Boundary terms in a cluster bound for the Kondo–Heisenberg model on the distorted diamond chain at n = 1

Spin-½ electrons move on an infinite one-dimensional lattice with sites A, B and C in each cell. Each site i also has a localized spin ½, labelled i′. Each cell's bonds, with the far end's cell offset in brackets, are of two types:
  α (strong sides): A–B, C–A(1), with t = 1, J′ = 0.5
  β (weak sides): A–C, B–A(1), with t = 0.5, J′ = 0.12
Coordination numbers are 4 for A, and 2 for B and C.

  H = Σ_bonds [−t T_ij + J′ S_i′·S_j′] + Σ_sites J_K S_i·S_i′,

with T_ij = Σ_σ (c†_iσ c_jσ + h.c.) and S_i the spin at i. Here J_K = 3. There is n = 1 electron per site, and e is the ground-state energy per site.

Take the cluster A0 B0 A1 B1, with sites numbered 1 to 4 in that order. Sites are named by position, so B1 is site B of cell 1. Which equalities between the means of equivalent operators raise its lower bound on e most, starting from equal weights?

Bounds are rounded outwards (lower ones down, upper ones up). Gaps and percentages come from the printed numbers.

Averaging a ground state over the lattice's symmetries keeps its energy and gives equivalent terms equal means. The equivalent sites are B ~ C. So if a cluster operator h has the same total coefficient, for each type of term, as one cell of H, then 3e = ⟨h⟩, which is at least the lowest level λ of h over all sectors of particle number and Sᶻ. Particle–hole symmetry makes a chemical potential unnecessary. A cluster's means refer to the lowest state of h, or to a mixture if there are several. The cluster has the bonds α 12 34, β 23. Equal weights give
  h = −(T_12 + T_23 + T_34) + 1.5(S_1·S_1′ + S_3·S_3′) + 3(S_2·S_2′ + S_4·S_4′) + 0.5(S_1′·S_2′ + S_3′·S_4′) + 0.24 S_2′·S_3′,
and e ≥ −2.6443. The largest sector has 346 states. Some of the means that should agree are (uncertified)
  S_1·S_1′ −0.626, S_3·S_3′ −0.559;
  S_2·S_2′ −0.555, S_4·S_4′ −0.635;
  T_12 0.833, T_34 0.808;
  S_1′·S_2′ −0.246, S_3′·S_4′ −0.231.

Upper bounds come from trial states. Uncorrelated sites, filled at random so as to minimize just the on-site terms, have energy −2.25. A Fermi sea among frozen local spins (hardly any net spin) gives e ≤ −1.4850. Matrix-product states of bond dimension 16 and 40 give e ≤ −2.4784 and −2.4795. A gap is the distance from a lower bound to −2.4795, relative to the energy −2.25 + 2.4795 = 0.2295 gained over the uncorrelated sites.

If operators F and G are equivalent in the lattice, a multiple of F − G may be added to h, and the best one forces ⟨F⟩ = ⟨G⟩. We write q_i = n_i − 1 and S_ij = ½ c†_i σ c_j + h.c. (σ being the Pauli matrices). For the five types of operator whose means disagree most, among simple ones on up to three orbitals, imposing just the most violated relation gives
  S_2·S_2′ − S_4·S_4′, with mean 0.080: e ≥ −2.6375;
  q_2² − q_4², with mean 0.076: e ≥ −2.6378;
  q_3² − q_1², with mean 0.068: e ≥ −2.6391;
  S_3·S_3′ − S_1·S_1′, with mean 0.067: e ≥ −2.6395;
  q_1² S_2·S_2′ − q_3² S_4·S_4′, with mean 0.062: e ≥ −2.6174.
Each step below makes such trials and keeps the best, reoptimizing all coefficients. An arrow is a translation, and ~ another symmetry.
step | F | G | their sites | ⟨F⟩, ⟨G⟩ before | both after | lower bound | its rise as a share of the starting gap
1 | q_1² S_2·S_2′ | q_3² S_4·S_4′ | A0 B0 → A1 B1 | 0.002, −0.060 | −0.031 | −2.6174 | 16%
2 | S_2·S_2′ | S_4·S_4′ | B0 → B1 | −0.588, −0.624 | −0.605 | −2.6158 | 1.0%
3 | T_34 | T_12 | A1 B1 → A0 B0 | 0.920, 0.778 | 0.870 | −2.5966 | 12%
4 | S_1′·S_2′ | S_3′·S_4′ | A0 B0 → A1 B1 | −0.254, −0.291 | −0.262 | −2.5943 | 1.4%
5 | S_3′·S_13 | S_1′·S_13 | A1 A0 ~ A0 A1 | 0.063, −0.057 | 0.004 | −2.5928 | 0.9%
6 | S_3·S_3′ | S_1·S_1′ | A1 → A0 | −0.601, −0.605 | −0.602 | −2.5922 | 0.4%

Steps 1 and 5 bring in operators that h did not contain. Rounded to three decimals, the final certificate adds to h
  0.452(q_1² S_2·S_2′ − q_3² S_4·S_4′) + 3.065(S_2·S_2′ − S_4·S_4′) + 0.461(T_34 − T_12) + 0.227(S_1′·S_2′ − S_3′·S_4′) + 0.077(S_3′·S_13 − S_1′·S_13) + 1.038(S_3·S_3′ − S_1·S_1′).
With 0, 1, 2, … electrons the lowest levels are about −0.76, −5.70, −7.53, −7.755, −7.777, −7.755, −7.53, −5.70, −0.76. The proved minimum gives e ≥ −7.7767/3 ≥ −2.5923. A separate certificate, not shown, has less rounded coefficients, and its own minimum over all particle numbers gives −2.5922.

Optimizing the weights of H's terms imposes 4 relations and gives −2.5940. Whole families (on any orbitals, primed or not), with P_ij = c†_i↑ c†_i↓ c_j↓ c_j↑ + h.c., X_ij = Σ_σ (c†_iσ c_jσ + h.c.)(n_i,−σ − ½) and Y_ij = Σ_σ (c†_iσ c_jσ + h.c.)(n_i,−σ − n_j,−σ)², add to that:
family | more relations | lower bound | share of that gap closed
+ S_k·S_ij | 1 | −2.5925 | 1.3%
+ X_ij | 1 | −2.5927 | 1.1%
+ q_k² S_i·S_j | 9 | −2.5935 | 0.4%
+ S_i·S_j | 4 | −2.5936 | 0.3%
+ q_i² | 2 | −2.5938 | 0.2%
+ the families on up to two orbitals together | 11 | −2.5922 | 1.6%
+ the families on up to three orbitals together | 21 | −2.5919 | 1.8%
The single families' largest mismatches at the optimized weights are S_3′·S_13 0.068 against S_1′·S_13 −0.048; X_31 0.037 against X_13 −0.023; q_1² S_1′·S_3 −0.007 against q_3² S_1·S_3′ −0.013; S_1′·S_3 −0.032 against S_1·S_3′ −0.039; q_2² 0.150 against q_4² 0.143.
The families q_i q_j, P_ij, Y_ij and q_i² q_j², with four relations in all, gain next to nothing alone and have no row. The last row took 0.5 s from a warm start, and the six chosen relations reach 99.4% of its gain over their starting point.

The gap 0.1124 of the best bound splits among the terms of H by the difference of their uncertified means:
term | coefficient per site | mean in the bound | in the best trial state | part of the gap
S_i·S_i′ on A | 1 | −0.60223 | −0.61985 | −0.018
S_i·S_i′ on B and C | 2 | −0.60294 | −0.68279 | −0.160
T_ij on α bonds | −2/3 | 0.87019 | 0.56168 | 0.206
S_i′·S_j′ on α bonds | 1/3 | −0.25430 | −0.13774 | 0.039
T_ij on β bonds | −1/3 | 0.34203 | 0.21443 | 0.043
S_i′·S_j′ on β bonds | 0.08 | −0.06027 | −0.02904 | 0.002

Result: −2.5919 ≤ e ≤ −2.4795, a gap of 49%. The lower bound comes from adding the families on up to three orbitals together, by a separate certificate that is not shown.